# Bounds from the two-particle reduced Hamiltonian: 5 electrons in 4 orbitals of Co(CO)₆

Co(CO)₆, octahedral at the metal. Bond lengths in Å: C10–O11 1.15. We keep 5 electrons in 4 localized ROHF/6-31G orbitals of the doublet, and freeze the other 106. Filled in the mean field: 1 = dyz(Co), 2 = πz(C10–O11). Half filled: 3 = πy*(C10–O11). Empty: 4 = πz*(C10–O11).

H = Σ h_pq E_pq + ½ Σ (pq|rs) (E_pq E_rs − δ_qr E_ps), where E_pq = a†_p↑ a_q↑ + a†_p↓ a_q↓. It is defined by these rounded integrals, in units of 5 millihartree, with h_pq = h_qp and (pq|rs) = (qp|rs) = (rs|pq). Any others are zero.
h11 = −489, h22 = −396, h33 = −315, h44 = −322, h24 = 1
(11|11) = 200, (11|22) = 40, (11|33) = 55, (11|44) = 51, (22|22) = 121, (22|33) = 79, (22|44) = 106, (33|33) = 76, (33|44) = 84, (44|44) = 114
(23|23) = 2, (24|24) = 31, (34|34) = 3
(11|24) = 9, (22|24) = −21, (33|24) = 2, (44|24) = 3
(23|34) = 1

Proved bounds are rounded outwards, and the gaps between them come from the printed numbers. Means, estimates and other approximate numbers below are rounded one at a time, so a list of them can miss its exact total in the last digit, and one that shows as zero may just be small. The bounds and gains that are used to compare choices come from unrounded coefficients, so a proof with rounded ones can differ from them. Choices that are combined are tuned again together, so their gains do not simply add.

The aim is to bound the lowest energy E of 5 electrons from below, with a proof that diagonalizes only a two-particle matrix.

## A trial state

H is small enough to diagonalize numerically, so we use the ground state and its energy to choose a short trial state, allowing up to nine configurations and 36 determinants in all. For an upper bound, mix these configurations, where |22↑0⟩ means a†_1↑ a†_1↓ a†_2↑ a†_2↓ a†_3↑ acting on the vacuum, and so on:
φ1 = |22↑0⟩
φ2 = |20↑2⟩
The determinant |22↑0⟩ has the energy −2·489 − 2·396 − 315 + 200 + 121 + 4·40 + 2·55 + 2·79 − 2 = −1338. By the Slater–Condon rules, the lower triangle of ⟨φi|H + 1338|φj⟩ is
φ1: 0
φ2: 31, 194
Take ψ = 20 φ1 − 3 φ2. Then ⟨ψ|H + 1338|ψ⟩ = −1974 and ⟨ψ|ψ⟩ = 409, so E ≤ −1338 − 1974/409 ≤ −1342.82.

## Putting every pair in the lowest pair state

Each of N particles belongs to N − 1 pairs, so H is the sum over all pairs of M/(N − 1), where M = h(1) + h(2) + (N − 1) v(1, 2) is Coleman's reduced Hamiltonian for two particles, and v is the repulsion. If M's lowest eigenvalue is m, then M − m is a sum of projectors on pair states, each of which contributes the square of an operator that removes a pair. There are N(N − 1)/2 pairs, so E ≥ N m/2.

Write s12 for the singlet pair state of orbitals 1 and 2, t12 for their triplets, and so on. The diagonal of M is 2 h_pp + (N − 1)(pp|pp) for s_pp, and h_pp + h_qq + (N − 1)((pp|qq) ± (pq|pq)) for s_pq and t_pq. All eigenvalues below include the off-diagonal elements too, and were bounded in exact arithmetic.

With N = 5 electrons, the diagonal is
s11 −178, s12 −725, s13 −584, s14 −607, s22 −308, s23 −387, s24 −170, s33 −326, s34 −289, s44 −188
t12 −725, t13 −584, t14 −607, t23 −403, t24 −418, t34 −313
Its lowest singlet and triplet eigenvalues are at least −735.65 and −735.65, so E ≥ −2.5·735.65 = −1839.125.

The same can be done with the 3 holes. The completely filled state has the energy −945. Holes repel each other as electrons do, and their one-particle matrix is minus the Fock matrix of that state, h′_pq = −h_pq − Σ_r (2 (pq|rr) − (pr|rq)):
h′11 = −3, h′22 = −142, h′33 = −192, h′44 = −240, h′24 = −4

With N = 3 holes, the diagonal is
s11 394, s12 −65, s13 −85, s14 −141, s22 −42, s23 −172, s24 −108, s33 −232, s34 −258, s44 −252
t12 −65, t13 −85, t14 −141, t23 −180, t24 −232, t34 −270
Its lowest singlet and triplet eigenvalues are at least −272.04 and −270.05, so E ≥ −945 − 1.5·272.04 = −1353.06.

Holes do better, so go on with holes. The bound is still about 10.2 below the upper bound.

## Limits on how the pairs can be distributed

From now on let s12 and t12 also stand for the mean numbers of hole pairs in those states, and n1 for the mean number of holes in orbital 1. Counting pairs gives 2 n1 = 2 s11 + Σ_q (s1q + t1q), over q ≠ 1. The bound lets all 3 pairs sit in one state, which fermions can't do. None of these quantities can be negative:
- 1.5 − Σ s, summed over all singlet states, which is half the excess of the total spin squared over its least value.
- 1 − n_p + s_pp, 2 − n_p − n_q + 2 s_pq and 6 − 3 n_p − 3 n_q + 2 t_pq, from squaring the operators that add a pair of holes (the D condition).
- n_p − 2 s_pp, n_p + s_pq − t_pq and 3 n_p − 3 s_pq − t_pq, from squaring the operators that flip a spin in p, or move a particle from p to q without or with a spin matrix (the G condition).
Subtracting any positive multiples of them from H only lowers it, and changes only the diagonal of M and a constant. Subtracting x s_pq or x t_pq lowers that element by 2x, and subtracting x n_p lowers each element by x for each of its particles in p.

Optimizing all 45 quantities together shows that they could raise the bound to about −1346.16 (computed, not proved), and we look for a short proof that comes close to that. We add a few quantities at a time, and stop when the rest would close little of the gap to the upper bound.

## Round 1

The bound so far would be reached by about these numbers of pairs, after sharing out any under 0.1 among the rest:
s22 = 0.26, s44 = 2.74
They imply n ≈ (0.00, 0.26, 0.00, 2.74), against (0.00, 0.04, 1.00, 1.96) in ψ. That puts more than two holes in orbital 4. By itself a quantity can help only if it is negative for these numbers, and it can be used most heavily if it is nearly zero in ψ. Each table has a selection of the quantities not yet subtracted. Of those that are clearly negative, it has up to seven that are most negative compared with their effect on M, and any with Σ s. Of those that are clearly positive, it has the one that is smallest in ψ. The last column is what each quantity would add alone, with the best multiples (computed, not proved).

| quantity | for these numbers | in ψ | gain |
| --- | --- | --- | --- |
| 1.5 − Σ s | −1.50 | 0.00 | 1.5 |
| 1 − n3 + s33 | 1.00 | 0.00 | 0.0 |
| n4 − 2 s44 | −2.74 | 0.00 | 1.9 |
| 2 − n1 − n4 + 2 s14 | −0.74 | 0.04 | 1.7 |
| 6 − 3 n1 − 3 n4 + 2 t14 | −2.22 | 0.13 | 1.7 |
| 2 − n2 − n4 + 2 s24 | −1.00 | 0.00 | 1.9 |
| 6 − 3 n2 − 3 n4 + 2 t24 | −3.00 | 0.00 | 2.0 |
| 2 − n3 − n4 + 2 s34 | −0.74 | 0.02 | 2.6 |

Optimizing these together, and leaving out those that add little, leads us to subtract
0.9(6 − 3 n2 − 3 n4 + 2 t24) + 3(2 − n3 − n4 + 2 s34)

This leaves the constant 11.4 to pay, and the diagonal of M becomes
s11 394, s12 −62.3, s13 −82, s14 −135.3, s22 −36.6, s23 −166.3, s24 −99.6, s33 −226, s34 −261.3, s44 −240.6
t12 −62.3, t13 −82, t14 −135.3, t23 −174.3, t24 −227.2, t34 −261.3
Its lowest singlet and triplet eigenvalues are at least −261.35 and −261.35, so E ≥ −945 − 1.5·261.35 − 11.4 = −1348.425.

## Round 2

The bound so far would be reached by about these numbers of pairs, after sharing out any under 0.1 among the rest:
s34 = 0.47, s44 = 0.94, t34 = 1.59
They imply n ≈ (0.00, 0.00, 1.03, 1.97).

| quantity | for these numbers | in ψ | gain |
| --- | --- | --- | --- |
| 1.5 − Σ s | 0.09 | 0.00 | 0.0 |
| n3 + s34 − t34 | −0.09 | 0.02 | 0.2 |

Optimizing these together with the ones subtracted earlier would add only about 0.25, so we stop short of what all the quantities together give.

## Where the slack is

As we saw, all the quantities together give about −1346.16. They only change the diagonal of M. The full D, Q and G conditions, whose squares also mix different orbitals, would give about −1343.27 with the same limit on the spin (both computed, not proved).

The lower bound is at most 5.61 below the upper bound. Evaluating each nonnegative part in ψ shows where that slack lies.

| part | slack |
| --- | --- |
| 0.9(6 − 3 n2 − 3 n4 + 2 t24) | 0.00 |
| 3(2 − n3 − n4 + 2 s34) | 0.07 |
| the pairs above the lowest eigenvalue of M | 5.53 |
| rounding of the total and of the rows above | 0.01 |

## Result

So, rounding outwards, −1348.43 ≤ E ≤ −1342.82 is proved for this Hamiltonian. The window is 5.61 wide (about 28 millihartree). Diagonalizing in floating point gives E ≈ −1343.16, which isn't part of the proof.

# The same method for 7 electrons in 6 orbitals of the radical [CH2]CN=N

The radical C₂H₅N₂ (SMILES [CH2]CN=N, with its heavy atoms numbered from the left). Bond lengths in Å: N3–N4 1.21; C1–H5 1.07. We keep 7 electrons in 6 localized ROHF/6-31G orbitals of the doublet, and freeze the other 24. Filled in the mean field: 1 = σ(C1–H5), 2 = sp(N4), 3 = π(N3–N4). Half filled: 4 = p(C1). Empty: 5 = π*(N3–N4), 6 = σ*(C1–H5). Only the repulsion integrals that round to at least 20 millihartree in size are kept, and the mean field of the others is included in h.

H = Σ h_pq E_pq + ½ Σ (pq|rs) (E_pq E_rs − δ_qr E_ps), where E_pq = a†_p↑ a_q↑ + a†_p↓ a_q↓. It is defined by these rounded integrals, in units of 10 millihartree, with h_pq = h_qp and (pq|rs) = (qp|rs) = (rs|pq). Any others are zero.
h11 = −256, h22 = −275, h33 = −256, h44 = −206, h55 = −225, h66 = −163, h13 = −1, h14 = 1, h16 = −9, h24 = 2, h34 = 5, h35 = 24, h45 = −6
(11|11) = 69, (11|22) = 16, (11|33) = 19, (11|44) = 47, (11|55) = 20, (11|66) = 64, (22|22) = 78, (22|33) = 47, (22|44) = 17, (22|55) = 49, (22|66) = 16, (33|33) = 52, (33|44) = 22, (33|55) = 54, (33|66) = 19, (44|44) = 54, (44|55) = 23, (44|66) = 46, (55|55) = 58, (55|66) = 20, (66|66) = 65
(14|14) = 4, (16|16) = 16, (23|23) = 4, (25|25) = 4, (35|35) = 17, (46|46) = 3
(11|34) = 2, (11|45) = −4, (22|24) = −2, (22|34) = −5, (22|35) = −15, (22|45) = 5, (33|34) = −3, (33|45) = 3, (44|16) = 10, (44|34) = 3, (44|35) = 3, (44|45) = −4, (55|16) = 2, (55|34) = −3, (55|35) = 2, (55|45) = 3, (66|34) = 2, (66|35) = 2, (66|45) = −4
(14|46) = 3, (23|25) = −4, (34|35) = 2, (35|45) = −2

The aim is to bound the lowest energy E of 7 electrons from below, with a proof that diagonalizes only a two-particle matrix.

## A trial state

H is small enough to diagonalize numerically, so we use the ground state and its energy to choose a short trial state, allowing up to nine configurations and 36 determinants in all. For an upper bound, mix these configurations, where |↑22↓0↑⟩ means a†_1↑ a†_2↑ a†_2↓ a†_3↑ a†_3↓ a†_4↓ a†_6↑ acting on the vacuum, and so on:
φ1 = |222↑00⟩
φ2 = |220↑20⟩
φ3 = |022↑02⟩
φ4 = |↑22↑0↓⟩ − 2|↑22↓0↑⟩ + |↓22↑0↑⟩
φ5 = |22↑020⟩
φ6 = |2202↑0⟩
φ7 = |202↑20⟩
The determinant |222↑00⟩ has the energy −2·256 − 2·275 − 2·256 − 206 + 69 + 78 + 52 + 4·16 + 4·19 + 2·47 + 4·47 + 2·17 + 2·22 − 4 − 2·4 = −1093. By the Slater–Condon rules, the lower triangle of ⟨φi|H + 1093|φj⟩ is
φ1: 0
φ2: 17, 82
φ3: 16, 0, 181
φ4: −9, 0, 9, 471
φ5: 2, −5, 0, 0, 81
φ6: −2, 5, 0, 0, 0, 87
φ7: 4, 4, 0, 0, 0, 0, 110
Take ψ = 50 φ1 − 10 φ2 − 4 φ3 + φ4 − 2 φ5 + 2 φ6 − φ7. Then ⟨ψ|H + 1093|ψ⟩ = −13543 and ⟨ψ|ψ⟩ = 2631, so E ≤ −1093 − 13543/2631 ≤ −1098.14.

## Putting every pair in the lowest pair state

All eigenvalues below include the off-diagonal elements too, and were bounded in exact arithmetic.

With N = 7 electrons, the diagonal is
s11 −98, s12 −435, s13 −398, s14 −156, s15 −361, s16 61, s22 −82, s23 −225, s24 −379, s25 −182, s26 −342, s33 −200, s34 −330, s35 −55, s36 −305, s44 −88, s45 −293, s46 −75, s55 −102, s56 −268, s66 64
t12 −435, t13 −398, t14 −204, t15 −361, t16 −131, t23 −273, t24 −379, t25 −230, t26 −342, t34 −330, t35 −259, t36 −305, t45 −293, t46 −111, t56 −268
Its lowest singlet and triplet eigenvalues are at least −435.91 and −435.91, so E ≥ −3.5·435.91 = −1525.685.

The same can be done with the 5 holes. The completely filled state has the energy −566. Holes repel each other as electrons do, and their one-particle matrix is minus the Fock matrix of that state, h′_pq = −h_pq − Σ_r (2 (pq|rr) − (pr|rq)):
h′11 = −125, h′22 = −85, h′33 = −97, h′44 = −151, h′55 = −144, h′66 = −213, h′13 = 1, h′14 = −1, h′16 = −12, h′34 = 1, h′35 = −10, h′45 = 9

With N = 5 holes, the diagonal is
s11 26, s12 −146, s13 −146, s14 −72, s15 −189, s16 −18, s22 142, s23 22, s24 −168, s25 −17, s26 −234, s33 14, s34 −160, s35 43, s36 −234, s44 −86, s45 −203, s46 −168, s55 −56, s56 −277, s66 −166
t12 −146, t13 −146, t14 −104, t15 −189, t16 −146, t23 −10, t24 −168, t25 −49, t26 −234, t34 −160, t35 −93, t36 −234, t45 −203, t46 −192, t56 −277
Its lowest singlet and triplet eigenvalues are at least −277.71 and −277.8, so E ≥ −566 − 2.5·277.8 = −1260.5.

Holes do better, so go on with holes. The bound is still about 162.4 below the upper bound.

## Limits on how the pairs can be distributed

From now on let s12 and t12 also stand for the mean numbers of hole pairs in those states, and n1 for the mean number of holes in orbital 1. Counting pairs gives 4 n1 = 2 s11 + Σ_q (s1q + t1q), over q ≠ 1. The bound lets all 10 pairs sit in one state, which fermions can't do. None of these quantities can be negative:
- 4 − Σ s, summed over all singlet states, which is half the excess of the total spin squared over its least value.
- 1 − n_p + s_pp, 2 − n_p − n_q + 2 s_pq and 6 − 3 n_p − 3 n_q + 2 t_pq, from squaring the operators that add a pair of holes (the D condition).
- n_p − 2 s_pp, n_p + s_pq − t_pq and 3 n_p − 3 s_pq − t_pq, from squaring the operators that flip a spin in p, or move a particle from p to q without or with a spin matrix (the G condition).
Subtracting x s_pq or x t_pq lowers that element by 4x, and subtracting x n_p lowers each element by x for each of its particles in p.

Optimizing all 103 quantities together shows that they could raise the bound to about −1130.82 (computed, not proved), and we look for a short proof that comes close to that.

## Round 1

The bound so far would be reached by about these numbers of pairs, after sharing out any under 0.1 among the rest:
t56 = 10
They imply n ≈ (0.00, 0.00, 0.00, 0.00, 2.50, 2.50), against (0.01, 0.00, 0.08, 1.00, 1.92, 1.99) in ψ. That puts more than two holes in orbitals 5 and 6. The last column is what each quantity would add alone, with the best multiples (computed, not proved).

| quantity | for these numbers | in ψ | gain |
| --- | --- | --- | --- |
| 4 − Σ s | 4.00 | 0.00 | 0.0 |
| 1 − n5 + s55 | −1.50 | 0.04 | 58.5 |
| 1 − n6 + s66 | −1.50 | 0.01 | 47.6 |
| 2 − n5 − n6 + 2 s56 | −3.00 | 0.00 | 0.0 |
| n5 + s56 − t56 | −7.50 | 0.01 | 0.1 |
| 3 n5 − 3 s56 − t56 | −2.50 | 0.04 | 38.7 |
| n6 + s56 − t56 | −7.50 | 0.08 | 0.1 |
| 3 n6 − 3 s56 − t56 | −2.50 | 0.24 | 23.2 |

Optimizing these together, and leaving out those that add little, leads us to subtract
25.5(1 − n5 + s55) + 20.2(1 − n6 + s66) + 7.5(2 − n5 − n6 + 2 s56) + 7.5(3 n5 − 3 s56 − t56)

This leaves the constant 60.7 to pay, and the diagonal of M becomes
s11 26, s12 −146, s13 −146, s14 −72, s15 −178.5, s16 9.7, s22 142, s23 22, s24 −168, s25 −6.5, s26 −206.3, s33 14, s34 −160, s35 53.5, s36 −206.3, s44 −86, s45 −192.5, s46 −140.3, s55 −137, s56 −208.8, s66 −191.4
t12 −146, t13 −146, t14 −104, t15 −178.5, t16 −118.3, t23 −10, t24 −168, t25 −38.5, t26 −206.3, t34 −160, t35 −82.5, t36 −206.3, t45 −192.5, t46 −164.3, t56 −208.8
Its lowest singlet and triplet eigenvalues are at least −211.29 and −211.25, so E ≥ −566 − 2.5·211.29 − 60.7 = −1154.925.

## Round 2

The bound so far would be reached by about these numbers of pairs, after sharing out any under 0.1 among the rest:
s34 = 0.11, s36 = 0.72, s45 = 1.95, s55 = 0.54, s56 = 0.8, s66 = 1.06, t13 = 0.11, t36 = 2.39, t56 = 2.32
They imply n ≈ (0.03, 0.00, 0.83, 0.52, 1.54, 2.09).

| quantity | for these numbers | in ψ | gain |
| --- | --- | --- | --- |
| 4 − Σ s | −1.18 | 0.00 | 1.1 |
| 3 n1 − 3 s15 − t15 | 0.08 | 0.00 | 0.0 |
| 6 − 3 n3 − 3 n5 + 2 t35 | −1.11 | 0.01 | 0.9 |
| n3 + s36 − t36 | −0.84 | 0.00 | 0.0 |
| 3 n3 − 3 s36 − t36 | −2.05 | 0.00 | 1.6 |
| 3 n4 − 3 s45 − t45 | −4.31 | 0.12 | 10.1 |
| 3 n5 − 3 s45 − t45 | −1.24 | 2.88 | 0.5 |
| 6 − 3 n4 − 3 n6 + 2 t46 | −1.81 | 0.02 | 6.4 |

Optimizing these together with the ones subtracted earlier, and leaving out those that add little, leads us to subtract, in all,
23.2(1 − n5 + s55) + 22.2(1 − n6 + s66) + 1.5(n3 + s36 − t36) + 1.7(3 n3 − 3 s36 − t36) + 4.8(3 n4 − 3 s45 − t45) + 2.1(6 − 3 n4 − 3 n6 + 2 t46) + 11(2 − n5 − n6 + 2 s56) + 10.9(3 n5 − 3 s56 − t56)

This leaves the constant 80 to pay, and the diagonal of M becomes
s11 26, s12 −146, s13 −152.6, s14 −80.1, s15 −187.5, s16 21.5, s22 142, s23 15.4, s24 −176.1, s25 −15.5, s26 −194.5, s33 0.8, s34 −174.7, s35 37.9, s36 −186.7, s44 −102.2, s45 −152, s46 −136.6, s55 −145.8, s56 −193.2, s66 −175.8
t12 −146, t13 −152.6, t14 −112.1, t15 −187.5, t16 −106.5, t23 −16.6, t24 −176.1, t25 −47.5, t26 −194.5, t34 −174.7, t35 −98.1, t36 −188.3, t45 −190.4, t46 −177.4, t56 −192.4
Its lowest singlet and triplet eigenvalues are at least −197.32 and −197.32, so E ≥ −566 − 2.5·197.32 − 80 = −1139.3.

## Round 3

The bound so far would be reached by about these numbers of pairs, after sharing out any under 0.1 among the rest:
s15 = 0.38, s26 = 1.49, s34 = 0.54, s36 = 0.22, s45 = 0.34, s55 = 0.53, s56 = 0.71, s66 = 0.9, t13 = 0.18, t15 = 1.18, t36 = 0.66, t46 = 0.31, t56 = 2.56
They imply n ≈ (0.44, 0.37, 0.40, 0.30, 1.56, 1.94).

| quantity | for these numbers | in ψ | gain |
| --- | --- | --- | --- |
| 4 − Σ s | −1.11 | 0.00 | 0.0 |
| n2 − 2 s22 | 0.37 | 0.00 | 0.0 |
| n1 + s15 − t15 | −0.37 | 0.00 | 0.0 |
| 3 n1 − 3 s15 − t15 | −1.02 | 0.00 | 0.4 |
| 6 − 3 n1 − 3 n6 + 2 t16 | −1.12 | 0.00 | 0.8 |
| 6 − 3 n2 − 3 n6 + 2 t26 | −0.93 | 0.04 | 0.0 |
| 3 n2 − 3 s26 − t26 | −3.35 | 0.00 | 0.3 |
| 3 n4 − 3 s34 − t34 | −0.73 | 2.88 | 0.1 |

Optimizing these together with the ones subtracted earlier would add only about 1.84, so we stop short of what all the quantities together give.

## Where the slack is

As we saw, all the quantities together give about −1130.82. They only change the diagonal of M. The full D, Q and G conditions, whose squares also mix different orbitals, would give about −1098.52 with the same limit on the spin (both computed, not proved).

The lower bound is at most 41.16 below the upper bound.

| part | slack |
| --- | --- |
| 23.2(1 − n5 + s55) | 0.93 |
| 22.2(1 − n6 + s66) | 0.14 |
| 1.5(n3 + s36 − t36) | 0.00 |
| 1.7(3 n3 − 3 s36 − t36) | 0.00 |
| 4.8(3 n4 − 3 s45 − t45) | 0.60 |
| 2.1(6 − 3 n4 − 3 n6 + 2 t46) | 0.04 |
| 11(2 − n5 − n6 + 2 s56) | 0.00 |
| 10.9(3 n5 − 3 s56 − t56) | 0.47 |
| the pairs above the lowest eigenvalue of M | 38.98 |

## Result

So −1139.30 ≤ E ≤ −1098.14 is proved for this Hamiltonian. The window is 41.16 wide (about 412 millihartree). Diagonalizing in floating point gives E ≈ −1098.32, which isn't part of the proof.

# The same method for 7 electrons in 6 orbitals of the radical [CH]=CN with its C1–C2 bond stretched to 1.45 Å

The radical C₂H₄N (SMILES [CH]=CN, with its heavy atoms numbered from the left), with its C1–C2 bond stretched from 1.30 to 1.45 Å. Bond lengths in Å: C1–H4 1.06. We keep 7 electrons in 6 localized ROHF/cc-pVDZ orbitals of the doublet, and freeze the other 16. Filled in the mean field: 1 = σ(C1–H4), 2 = sp(N), 3 = π(C1–C2). Half filled: 4 = sp(C1). Empty: 5 = π*(C1–C2), 6 = σ*(C1–H4). Only the repulsion integrals that round to at least 20 millihartree in size are kept, and the mean field of the others is included in h.

H = Σ h_pq E_pq + ½ Σ (pq|rs) (E_pq E_rs − δ_qr E_ps), where E_pq = a†_p↑ a_q↑ + a†_p↓ a_q↓. It is defined by these rounded integrals, in units of 5 millihartree, with h_pq = h_qp and (pq|rs) = (qp|rs) = (rs|pq). Any others are zero.
h11 = −593, h22 = −441, h33 = −479, h44 = −498, h55 = −432, h66 = −401, h14 = −4, h16 = −53, h23 = −1, h24 = −1, h25 = 14, h35 = −41, h45 = 1, h46 = 2, h56 = 2
(11|11) = 140, (11|22) = 36, (11|33) = 75, (11|44) = 94, (11|55) = 73, (11|66) = 129, (22|22) = 134, (22|33) = 49, (22|44) = 40, (22|55) = 61, (22|66) = 36, (33|33) = 88, (33|44) = 81, (33|55) = 88, (33|66) = 74, (44|44) = 116, (44|55) = 79, (44|66) = 92, (55|55) = 95, (55|66) = 72, (66|66) = 130
(13|13) = 5, (14|14) = 10, (15|15) = 6, (16|16) = 29, (25|25) = 7, (34|34) = 4, (35|35) = 26, (45|45) = 4, (46|46) = 7
(11|14) = −5, (11|16) = 5, (11|23) = −5, (11|25) = −8, (11|35) = 24, (11|46) = 6, (22|25) = 20, (22|35) = −11, (33|16) = 14, (33|25) = −8, (33|46) = −5, (44|14) = 9, (44|16) = 19, (44|23) = −4, (44|25) = −8, (44|35) = 20, (55|16) = 15, (55|25) = −7, (55|35) = −5, (55|46) = −4, (66|14) = −6, (66|23) = −5, (66|25) = −7, (66|35) = 22, (66|46) = 4
(13|15) = 5, (14|16) = 5, (15|56) = 4, (16|35) = 7, (16|46) = −6, (23|35) = −6

The aim is to bound the lowest energy E of 7 electrons from below, with a proof that diagonalizes only a two-particle matrix.

## A trial state

H is small enough to diagonalize numerically, so we use the ground state and its energy to choose a short trial state, allowing up to nine configurations and 36 determinants in all. For an upper bound, mix these configurations, where |2↑↓↑20⟩ means a†_1↑ a†_1↓ a†_2↑ a†_3↓ a†_4↑ a†_5↑ a†_5↓ acting on the vacuum, and so on:
φ1 = |222↑00⟩
φ2 = |220↑20⟩
φ3 = |022↑02⟩
φ4 = |↑2↑↑↓↓⟩ − |↑2↓↑↑↓⟩ − |↓2↑↑↓↑⟩ + |↓2↓↑↑↑⟩
φ5 = |202↑20⟩
φ6 = |2↑↓↑20⟩ − |2↓↑↑20⟩
φ7 = |↑22002⟩
φ8 = |020↑22⟩
The determinant |222↑00⟩ has the energy −2·593 − 2·441 − 2·479 − 498 + 140 + 134 + 88 + 4·36 + 4·75 + 2·94 + 4·49 + 2·40 + 2·81 − 2·5 − 10 − 4 = −2116. By the Slater–Condon rules, the lower triangle of ⟨φi|H + 2116|φj⟩ is
φ1: 0
φ2: 26, 121
φ3: 29, 0, 379
φ4: 28, 28, 28, 1184
φ5: 7, 0, 0, 0, 293
φ6: 0, −30, 0, 0, −30, 290
φ7: 6, 0, −10, 0, 0, 0, 315
φ8: 0, 29, 26, 28, 0, 0, 0, 502
Take ψ = 50 φ1 − 10 φ2 − 4 φ3 − φ4 − φ5 − φ6 − φ7 + φ8. Then ⟨ψ|H + 2116|ψ⟩ = −21752 and ⟨ψ|ψ⟩ = 2625, so E ≤ −2116 − 21752/2625 ≤ −2124.28.

## Putting every pair in the lowest pair state

All eigenvalues below include the off-diagonal elements too, and were bounded in exact arithmetic.

With N = 7 electrons, the diagonal is
s11 −346, s12 −818, s13 −592, s14 −467, s15 −551, s16 −46, s22 −78, s23 −626, s24 −699, s25 −465, s26 −626, s33 −430, s34 −467, s35 −227, s36 −436, s44 −300, s45 −432, s46 −305, s55 −294, s56 −401, s66 −22
t12 −818, t13 −652, t14 −587, t15 −623, t16 −394, t23 −626, t24 −699, t25 −549, t26 −626, t34 −515, t35 −539, t36 −436, t45 −480, t46 −389, t56 −401
Its lowest singlet and triplet eigenvalues are at least −836.75 and −838.99, so E ≥ −3.5·838.99 = −2936.465.

The same can be done with the 5 holes. The completely filled state has the energy −865. Holes repel each other as electrons do, and their one-particle matrix is minus the Fock matrix of that state, h′_pq = −h_pq − Σ_r (2 (pq|rr) − (pr|rq)):
h′11 = −311, h′22 = −130, h′33 = −308, h′44 = −365, h′55 = −366, h′66 = −499, h′14 = 6, h′16 = −44, h′23 = 29, h′24 = 1, h′25 = 29, h′35 = −59, h′45 = −1, h′46 = 5, h′56 = −2

With N = 5 holes, the diagonal is
s11 −62, s12 −297, s13 −299, s14 −260, s15 −361, s16 −178, s22 276, s23 −242, s24 −335, s25 −224, s26 −485, s33 −264, s34 −333, s35 −218, s36 −511, s44 −266, s45 −399, s46 −468, s55 −352, s56 −577, s66 −478
t12 −297, t13 −339, t14 −340, t15 −409, t16 −410, t23 −242, t24 −335, t25 −280, t26 −485, t34 −365, t35 −426, t36 −511, t45 −431, t46 −524, t56 −577
Its lowest singlet and triplet eigenvalues are at least −591.81 and −591.41, so E ≥ −865 − 2.5·591.81 = −2344.525.

Holes do better, so go on with holes. The bound is still about 220.2 below the upper bound.

## Limits on how the pairs can be distributed

From now on let s12 and t12 also stand for the mean numbers of hole pairs in those states, and n1 for the mean number of holes in orbital 1. Counting pairs gives 4 n1 = 2 s11 + Σ_q (s1q + t1q), over q ≠ 1. None of these quantities can be negative:
- 4 − Σ s, summed over all singlet states, which is half the excess of the total spin squared over its least value.
- 1 − n_p + s_pp, 2 − n_p − n_q + 2 s_pq and 6 − 3 n_p − 3 n_q + 2 t_pq, from squaring the operators that add a pair of holes (the D condition).
- n_p − 2 s_pp, n_p + s_pq − t_pq and 3 n_p − 3 s_pq − t_pq, from squaring the operators that flip a spin in p, or move a particle from p to q without or with a spin matrix (the G condition).
Subtracting x s_pq or x t_pq lowers that element by 4x, and subtracting x n_p lowers each element by x for each of its particles in p.

Optimizing all 103 quantities together shows that they could raise the bound to about −2210.33 (computed, not proved), and we look for a short proof that comes close to that.

## Round 1

The bound so far would be reached by about these numbers of pairs, after sharing out any under 0.1 among the rest:
s36 = 0.96, s56 = 9.04
They imply n ≈ (0.00, 0.00, 0.24, 0.00, 2.26, 2.50), against (0.01, 0.00, 0.08, 1.00, 1.92, 1.98) in ψ. That puts more than two holes in orbitals 5 and 6. The last column is what each quantity would add alone, with the best multiples (computed, not proved).

| quantity | for these numbers | in ψ | gain |
| --- | --- | --- | --- |
| 4 − Σ s | −6.00 | 0.00 | 0.6 |
| 1 − n4 + s44 | 1.00 | 0.00 | 0.0 |
| 1 − n5 + s55 | −1.26 | 0.04 | 52.0 |
| 1 − n6 + s66 | −1.50 | 0.01 | 30.6 |
| 6 − 3 n3 − 3 n6 + 2 t36 | −2.22 | 0.04 | 1.0 |
| 6 − 3 n5 − 3 n6 + 2 t56 | −8.28 | 0.00 | 0.5 |
| 3 n5 − 3 s56 − t56 | −20.34 | 0.04 | 48.1 |
| 3 n6 − 3 s56 − t56 | −19.62 | 0.24 | 6.3 |

Optimizing these together, and leaving out those that add little, leads us to subtract
17.1(1 − n6 + s66) + 21.7(3 n5 − 3 s56 − t56)

This leaves the constant 17.1 to pay, and the diagonal of M becomes
s11 −62, s12 −297, s13 −299, s14 −260, s15 −426.1, s16 −160.9, s22 276, s23 −242, s24 −335, s25 −289.1, s26 −467.9, s33 −264, s34 −333, s35 −283.1, s36 −493.9, s44 −266, s45 −464.1, s46 −450.9, s55 −482.2, s56 −364.6, s66 −512.2
t12 −297, t13 −339, t14 −340, t15 −474.1, t16 −392.9, t23 −242, t24 −335, t25 −345.1, t26 −467.9, t34 −365, t35 −491.1, t36 −493.9, t45 −496.1, t46 −506.9, t56 −538.2
Its lowest singlet and triplet eigenvalues are at least −558.53 and −558.58, so E ≥ −865 − 2.5·558.58 − 17.1 = −2278.55.

## Round 2

The bound so far would be reached by about these numbers of pairs, after sharing out any under 0.1 among the rest:
s35 = 0.11, s55 = 0.7, s66 = 1.59, t15 = 0.19, t36 = 1.58, t45 = 0.18, t56 = 5.65
They imply n ≈ (0.05, 0.00, 0.42, 0.05, 1.88, 2.60).

| quantity | for these numbers | in ψ | gain |
| --- | --- | --- | --- |
| 4 − Σ s | 1.60 | 0.00 | 0.0 |
| 6 − 3 n1 − 3 n6 + 2 t16 | −1.95 | 0.00 | 44.8 |
| 6 − 3 n2 − 3 n6 + 2 t26 | −1.81 | 0.05 | 23.3 |
| n3 + s36 − t36 | −1.16 | 0.00 | 7.4 |
| 6 − 3 n4 − 3 n6 + 2 t46 | −1.94 | 0.02 | 17.7 |
| 2 − n5 − n6 + 2 s56 | −2.49 | 0.00 | 46.8 |
| n5 + s56 − t56 | −3.77 | 0.01 | 43.5 |
| n6 + s56 − t56 | −3.05 | 0.08 | 21.1 |

Optimizing these together with the ones subtracted earlier, and leaving out those that add little, leads us to subtract, in all,
4.8(4 − Σ s) + 44.7(1 − n6 + s66) + 19.2(6 − 3 n1 − 3 n6 + 2 t16) + 7.6(6 − 3 n4 − 3 n6 + 2 t46) + 4.9(3 n5 − 3 s56 − t56) + 7.8(n6 + s56 − t56)

This leaves the constant 224.7 to pay, and the diagonal of M becomes
s11 72.4, s12 −220.2, s13 −222.2, s14 −160.4, s15 −298.9, s16 16.1, s22 295.2, s23 −222.8, s24 −293, s25 −219.5, s26 −348.5, s33 −244.8, s34 −291, s35 −213.5, s36 −374.5, s44 −201.2, s45 −371.7, s46 −308.7, s55 −362.2, s56 −427.6, s66 −403
t12 −239.4, t13 −281.4, t14 −259.6, t15 −366.1, t16 −388.7, t23 −242, t24 −312.2, t25 −294.7, t26 −367.7, t34 −342.2, t35 −440.7, t36 −393.7, t45 −422.9, t46 −444.7, t56 −423.6
Its lowest singlet and triplet eigenvalues are at least −451.3 and −451.28, so E ≥ −865 − 2.5·451.3 − 224.7 = −2217.95.

## Where the slack is

As we saw, all the quantities together give about −2210.33. They only change the diagonal of M. The full D, Q and G conditions, whose squares also mix different orbitals, would give about −2125.26 with the same limit on the spin (both computed, not proved).

The lower bound is at most 93.67 below the upper bound.

| part | slack |
| --- | --- |
| 4.8(4 − Σ s) | 0.00 |
| 44.7(1 − n6 + s66) | 0.31 |
| 19.2(6 − 3 n1 − 3 n6 + 2 t16) | 0.02 |
| 7.6(6 − 3 n4 − 3 n6 + 2 t46) | 0.17 |
| 4.9(3 n5 − 3 s56 − t56) | 0.20 |
| 7.8(n6 + s56 − t56) | 0.62 |
| the pairs above the lowest eigenvalue of M | 92.35 |

## Result

So −2217.95 ≤ E ≤ −2124.28 is proved for this Hamiltonian. The window is 93.67 wide (about 468 millihartree). Diagonalizing in floating point gives E ≈ −2124.60, which isn't part of the proof.